Two strictly correlated electrons in a harmonic dot

In the continuous plane, two electrons have the angle-averaged density ρ of oscillator orbitals of unit length. By radial nodes and angular momentum, the occupations are 1 in (0, 0) and 1 in (1, 1). Pairs at distance d repel with w = 1/d. V is the least mean repulsion of any plan, a joint distribution of the two positions with density ρ.

Bounds on the repulsion are rounded outwards (lower ones down, upper ones up). Gaps come from the printed numbers.

The distance is at most r₁ + r₂, with equality on opposite sides of the centre. Its mean is therefore at most ∫rρ ≈ 1·0.8862 + 1·1.828 ≈ 2.714, and as w is falling and convex, V ≥ w(∫rρ) ≥ 0.368. Placing the second electron at −r₁ gives V ≤ ∫ρ/(4r) ≤ 0.637. Convexity also makes it best to match small radii with large ones, since swapping partners brings two distances closer together whenever one pair has both larger radii. With N(r) the mean number within r, the optimal plan has N(r₁) = t and N(r₂) = 2 − t, for t uniform in (0, 1). The two radii meet at r = 1.10.

To bound its energy, cut t into K equal slices. Since w is convex, a pair's mean repulsion in a slice is at least w at its mean distance (Jensen), and at most the chord of w there, drawn across all distances that the positions' ranges allow (w at the least, if they are unbounded). For K = 5, with the chords from unrounded radii:
t | inner radius | outer radius | mean distance | repulsion ≥ | ≤
0 to 0.2 | 0 to 0.435 | 2.53 to ∞ | 0.29224 + 2.8225 | 0.3210 | 0.3960
0.2 to 0.4 | 0.435 to 0.614 | 2.21 to 2.53 | 0.5287 + 2.362 | 0.3459 | 0.3485
0.4 to 0.6 | 0.614 to 0.765 | 1.92 to 2.21 | 0.691 + 2.07 | 0.3621 | 0.3646
0.6 to 0.8 | 0.765 to 0.918 | 1.45 to 1.92 | 0.840 + 1.71 | 0.3921 | 0.3983
0.8 to 1 | 0.918 to 1.10 | 1.10 to 1.45 | 1.0057 + 1.2479 | 0.4437 | 0.4497

Averaging over the slices, with the last upper bound standing for V in gap/V:
K | V ≥ | V ≤ | gap/V | time
1 | 0.368 | 0.907 | 144% | <0.01 s
2 | 0.371 | 0.461 | 24% | <0.01 s
5 | 0.37296 | 0.39142 | 4.9% | 0.02 s
20 | 0.37327 | 0.37548 | 0.59% | 0.06 s
100 | 0.373316 | 0.373549 | 0.062% | 0.3 s
500 | 0.3733219 | 0.3733515 | 0.0079% | 1 s

The dual certificate is the Kantorovich potential u, with u′(r) = w′(r + f), where f is the partner's radius, and u(∞) = 0. Then u(r₁) + u(r₂) − w(d) is greatest on the plan, where it equals 0.739, so V = ∫ρu − 0.739. Uncertified values:
r | N(r) | f | w(r + f) | u(r) | u(f)
0.1 | 0.010 | 3.32 | 0.292 | 0.732 | 0.300
0.22 | 0.049 | 2.95 | 0.315 | 0.721 | 0.334
0.38 | 0.152 | 2.62 | 0.333 | 0.704 | 0.368
0.53 | 0.299 | 2.36 | 0.346 | 0.687 | 0.399
0.65 | 0.446 | 2.15 | 0.357 | 0.672 | 0.425
0.77 | 0.606 | 1.91 | 0.373 | 0.656 | 0.457
0.88 | 0.752 | 1.59 | 0.405 | 0.639 | 0.505
1 | 0.896 | 1.24 | 0.446 | 0.617 | 0.568
1.2 | 1.077 | 1.025 | 0.449 | 0.576 | 0.612
1.7 | 1.290 | 0.848 | 0.392 | 0.487 | 0.644
2.2 | 1.590 | 0.622 | 0.354 | 0.418 | 0.675
2.6 | 1.837 | 0.393 | 0.334 | 0.371 | 0.702